Rotational levels of ⁸⁸Sr⁷⁹Br up to J = 80

For the ²Σ⁺ state of ⁸⁸Sr⁷⁹Br, with electron spin ignored, let ρ = r/(2.788 Å) > 0 be the scaled bond length and z = 1 − 1/ρ. At rotational quantum number J, in cm⁻¹,

H_J = 0.05215(−d²/dρ² + J(J + 1)/ρ²) + V, V = 203800z² − 252000z³ − 173000z⁴ + 202000z⁵ + 14000000z⁶.

The constant B = 0.05215 belongs to the reduced mass 41.585 u. V was fitted to CCSD(T)/def2-TZVPP energies from 2.52 to 3.12 Å (rms error 0.5 cm⁻¹ about its unrounded minimum) and made to keep a single well outside that range; the rounded numbers define H_J.

Bound the lowest eigenvalue E(J) for J ≤ 80, and the rotational constant B₀ = 0.05215⟨1/ρ²⟩ of the J = 0 state. All claims are about this model, not about experiment.

Bounds, including the coefficients of linear ones, the range of B₀'s percentage change and any figure marked "at least", are rounded outwards (lower ones down, upper ones up). Gaps and percentages come from the printed numbers.

By Sturm's theorem V ≥ 168600z² for all z < 1. The right side is Kratzer's potential, 168600/ρ² − 337200/ρ + 168600. Its 1/ρ² term joins the centrifugal one, leaving a Coulomb problem at any J. With g = 168600/0.05215 = 3232981.78 and n = ½ + √(g + (J + ½)²),

E(J) ≥ 168600·(1 − g/n²).

At J = 0, n = 1798.549508 and E ≥ 93.7; at J = 80, n = 1800.350559 and E ≥ 430.7. The curve 169000(z − 0.0004)² − 1, also under V and with its own g = 3240651.97, gives a lower bound β on the next level when n is raised by 1.

Trial functions ρ^p exp(−bρ) have rational moments. For J = 0 take p = 1974.9 and b = 1973, so that (3949.8 − k)⟨zᵏ⁺¹⟩ = (3.8 − 2k)⟨zᵏ⟩ + k⟨zᵏ⁻¹⟩ and ⟨z⟩ = 0.000962, ⟨z²⟩ = 0.000253680, ⟨z³⟩ = 4.745×10⁻⁷, ⟨z⁴⟩ = 1.93×10⁻⁷, ⟨z⁵⟩ = 2.76×10⁻¹⁰ and ⟨z⁶⟩ = 2.44×10⁻¹⁰. The kinetic energy is 0.05215·1973²/3948.8 = 51.4095 and ⟨V⟩ = 51.7000 − 0.1196 − 0.0333 + 0.0001 + 0.0034. The sum ε, rounded up below, is an upper bound, and with the variance σ² Temple's lower bound is ε − σ²/(β − ε).

J | Kratzer's bound | p | b | ε | σ² | β | Temple's bound
0 | 93.7 | 1974.9 | 1973 | 102.961 | 6.17 | 280 | 102.925
20 | 115.6 | 1975.1 | 1973 | 124.824 | 6.17 | 301.9 | 124.788
40 | 179.1 | 1972.76 | 1970 | 188.305 | 6.20 | 365.2 | 188.269
60 | 284.2 | 1973.8 | 1970 | 293.327 | 6.15 | 470.1 | 293.291
80 | 430.7 | 1970.2 | 1965 | 439.758 | 6.19 | 616.2 | 439.722

At J = 80 the gap between the bounds, relative to the rotational energy 336.8, is 2.7% with Kratzer's curve (300 ms) and 0.011% with Temple's (70 ms, given β). Mixing in the powers ρ^(p−2) to ρ^(p+2) gives [439.747020, 439.747030], or 3.0×10⁻⁶% (4 ms, given β, p and b), and with ρ^(p−4) to ρ^(p+4) the gap is 3.0×10⁻⁷% (6 ms). Those nine functions give 102.950055 ≤ E(0) ≤ 102.950056, 124.813513 ≤ E(20) ≤ 124.813514, 188.294915 ≤ E(40) ≤ 188.294916, 293.315979 ≤ E(60) ≤ 293.315980 and 439.747028 ≤ E(80) ≤ 439.747029.

H_J is linear in λ = J(J + 1), so E is a minimum of linear functions and concave in λ. It lies above the chord from λ = 0 to 6480, and below the line given by the J = 0 trial function, whose ⟨1/ρ²⟩ is 3946²/(3949.8·3948.8). For all 81 values of J at once,

102.95 + 0.0519748λ ≤ E(J) ≤ 102.961 + 0.0520629λ.

At J = 40 (λ = 1640) this reads 188.188672 ≤ E ≤ 188.344156. The chord loses 0.11 there, against 9.2 for Kratzer's curve.

B₀ is the slope at λ = 0, so it lies between the slopes of the chords on either side. The operator is just as well defined for the unphysical λ = ±¼. Thirteen functions give E ≥ 102.93703982760 at λ = −¼, E ≤ 102.95005519492 at 0 and E ≥ 102.96307056055 at ¼, so 0.0520614625 ≤ B₀ ≤ 0.0520614693. Zero-point motion thus changes the rotational constant of ⁸⁸Sr⁷⁹Br by −0.1698% to −0.1697%. Dunham's first-order estimate, with ω = 2√(0.05215·203800) and a₁ = −252000/203800 − 2, is B + 3B²(1 + a₁)/ω = 0.0520615005, too high by at least 3.1×10⁻⁸.

Concavity also makes the rigid rotor E(0) + B₀λ an upper bound. Its certified excess, beside the usual centrifugal estimate (0.05215²/203800)λ², is:

J | excess | estimate
20 | [0.0023552, 0.0023602] | 0.00235398
40 | [0.035937, 0.035951] | 0.0358915
60 | [0.179027, 0.179055] | 0.178758
80 | [0.561303, 0.561350] | 0.560344

At J = 80 the estimate is too low by at least 0.00095.

Gaps and ratios use the printed bounds unless stated. Intermediate decimals and uncertified values are each rounded from full precision.